Weighted clusters for the transverse-field Ising ferromagnet on a 4/9-depleted body-centred cubic lattice, J = (−0.5, −1), h = 2

Spins 1/2 with Pauli matrices X, Y, Z sit on an infinite body-centred cubic lattice with 4/9 of its sites removed. Its 3D cell has five sites (A, B1 to B4), and B3(−1,0,0) is B3 shifted by (−1,0,0) cells. Each cell's twelve bonds form two symmetry classes:
class 1, J₁ = −0.5: B1–B3, B1–B3(−1,0,0), B2–B4, B2–B4(−1,0,0) (making chains)
class 2, J₂ = −1: A–B1, A–B1(1,0,0), A–B2, A–B2(−1,0,0), A–B3(0,−1,0), A–B3(−1,−1,0), A–B4(0,0,−1), A–B4(−1,0,−1) (making one-dimensional strands)
H = Σ J ZᵢZⱼ − h Σ Xᵢ counts each bond once, with h = 2. Bound the ground-state energy per site, e.

Bounds are rounded outwards (lower ones down, upper ones up). Gaps and percentages come from the printed numbers.

Let z₁, z₂ be the means of ⟨ZZ⟩ over each class and x(A), x(B) those of ⟨X⟩ over each letter's sites. Then e = −0.4 z₁ − 1.6 z₂ − 0.4 x(A) − 1.6 x(B). A site's X term anticommutes with its half of its bonds, of norm 4 at an A site and 1.5 at a B site. Their squares add, so e ≥ −(1/5)√(2² + 4²) − (4/5)√(2² + 1.5²) ≥ −2.8945.

Any state bounds e from above. These repeat a unit along the given cell vectors, perhaps with commuting or disjoint gates on top, so that interval arithmetic can evaluate them on the infinite lattice.
optimized unit | repeated by | e ≤
five unentangled spins | (1,0,0) (0,1,0) (0,0,1) | −2.5571
five spins with 12 commuting gates exp(−iθSᶻSᶻ), one a bond, in local axes | (1,0,0) (0,1,0) (0,0,1) | −2.5623
one 15-site cluster | (3,0,0) (1,0,−1) (0,1,0) | −2.5598
one 15-site cluster joined by two 4-site and one 3-site gate | (3,0,0) (1,0,−1) (0,1,0) | −2.5612

For Anderson's cluster bound, spread one cell's total couplings, −2 for z₁, −8 for z₂, −2 for x(A) and −8 for x(B), over the matching terms in a cluster, to make an operator W. Averaged over its symmetry copies, ⟨W⟩ = 5e in the ground state, so e ≥ λ/5 for its lowest eigenvalue λ. The weights can be tuned, and other terms added with weights that cancel over equivalent places, since neither changes that average. These are six of 50 clusters tried with tuned weights, each the best trade-off of bound and simplicity in its size range, except III, picked as a weaker contrast:
I, B1 with its four neighbours: B1, A, A(−1,0,0), B3, B3(−1,0,0)
II, B1 with its four neighbours and two further sites: B1, A, A(−1,0,0), B3(−1,−1,0), B3, B3(−1,0,0), A(0,1,0)
III, a square with two of its twelve neighbours and one further site: A, B1, B3, B1(1,0,0), B3(0,−1,0), B3(−1,−1,0), B1(0,−1,0)
IV, a square with four of its twelve neighbours and one further site: A, B1, B3, B1(1,0,0), B3(0,−1,0), B3(−1,−1,0), B1(0,−1,0), A(1,0,0), A(−1,0,0)
V, B1 with its four neighbours and six further sites: B1, A, A(−1,0,0), B3, B3(−1,0,0), B1(1,0,0), B1(−1,0,0), B2(−1,0,0), B4(−1,0,−1), A(1,1,0), A(−1,1,0)
VI, a class-2 square with ten of its 14 neighbours: A, B2, A(1,0,0), B4(0,0,−1), B1(1,0,0), B3(0,−1,0), B2(1,0,0), B2(−1,0,0), B4(1,0,−1), B4(−1,0,−1), B4, B2(0,0,−1), B4(−1,0,0), B2(1,0,−1)

The table has certified lower bounds on e, with the number of free weights in brackets. The gap is from a row's best bound to the best trial state's energy, relative to that energy's magnitude, 2.5623.
cluster | sites | bonds by class | equal weights | tuned weights | added pair terms | added three-site terms | gap | seconds
I | 5 | 2+2 | −2.9026 | −2.5989 (1) | none free | none free | 1.4% | <0.1
II | 7 | 2+6 | −2.6122 | −2.5800 (5) | −2.5779 (12) | −2.5777 (33) | 0.60% | 0.4
III | 7 | 4+4 | −2.6502 | −2.5969 (1) | none free | none free | 1.4% | 0.2
IV | 9 | 4+8 | −2.6373 | −2.5739 (3) | −2.5736 (5) | −2.5736 (12) | 0.44% | 0.3
V | 11 | 4+10 | −2.6265 | −2.5696 (8) | −2.5673 (28) | −2.5669 (123) | 0.18% | 44
VI | 14 | 8+12 | −2.6423 | −2.5666 (6) | −2.5650 (24) | not run | 0.11% | 33
On VI, tuned weights close 95% of the gap from −2.6423 and added pair terms 2.0%.

Number the sites of IV from 1 to 9. Each row's terms share its weight evenly.
for | terms | equal weight | mean in a ground state of that W | tuned weight
z₁ | 2–3, 3–4, 5–7, 6–7 | −2 | 0.452 | −2
z₂ | 1–2, 1–4, 1–5, 1–6 | −4 | 0.797 | −5.6
z₂ | 2–9, 4–8, 5–8, 6–9 | −4 | 0.761 | −2.4
x(A) | 1 | −2/3 | 0.261 | −1.4
x(A) | 8, 9 | −4/3 | 0.447 | −0.6
x(B) | 2, 4, 5, 6 | −16/3 | 0.562 | −6.9
x(B) | 3, 7 | −8/3 | 0.857 | −1.1
Equal weights let x(B) be 0.562 on site 2 but 0.857 on the equivalent site 3. Tuning gives these two terms the weights −1.7 and −0.55, and both means become 0.625 in a mixture of the tuned W's lowest states. With these rounded weights, interval Cholesky factorization proves W ≥ −12.8701, so e ≥ −2.5741. The table's −2.5739 comes from a separate certificate, with the weights tuned to seven decimals.

The best lower bound is the table's entry for VI with added pair terms, whose certificate isn't printed. So −2.5650 ≤ e ≤ −2.5623, which is 0.0052 to 0.0079 below the unentangled state's −2.5571. Quantum Monte Carlo on 800 sites at temperature 1/10 gives an uncertified −2.5630 ± 0.0004.
uncertified mean | optimum of cluster VI | best trial state | difference × coefficient in e
z₁ | 0.6390 | 0.6471 | −0.0032
z₂ | 0.7526 | 0.7602 | −0.0122
x(A) | 0.3271 | 0.3128 | 0.0057
x(B) | 0.6090 | 0.6012 | 0.0125
The last column adds up to 0.0028, which differs from cluster VI's gap of 0.0027 owing to rounding.

Retuning cluster V, without added terms, at other values of h gives these bounds, beside its uncertified means:
h | e ≥ | z₁ | z₂ | x(A) | x(B)
0.5 | −2.0364 | 0.97 | 0.98 | 0.06 | 0.17
1 | −2.1448 | 0.90 | 0.94 | 0.13 | 0.33
1.5 | −2.3231 | 0.78 | 0.86 | 0.22 | 0.48
2.5 | −2.8889 | 0.45 | 0.58 | 0.55 | 0.76
3 | −3.2803 | 0.28 | 0.41 | 0.74 | 0.87
4 | −4.1797 | 0.14 | 0.24 | 0.90 | 0.95
Used as a trial state at another h, the original ground state has energy e + (−0.2 x(A) − 0.8 x(B))(h − 2), which can't be below that row's bound. Since e ≤ −2.5623, h = 2.5 gives 0.2 x(A) + 0.8 x(B) ≤ (−2.8889 + 2.5623)/(−0.5) ≤ 0.654 and h = 1.5 gives 0.2 x(A) + 0.8 x(B) ≥ (−2.3231 + 2.5623)/0.5 ≥ 0.478.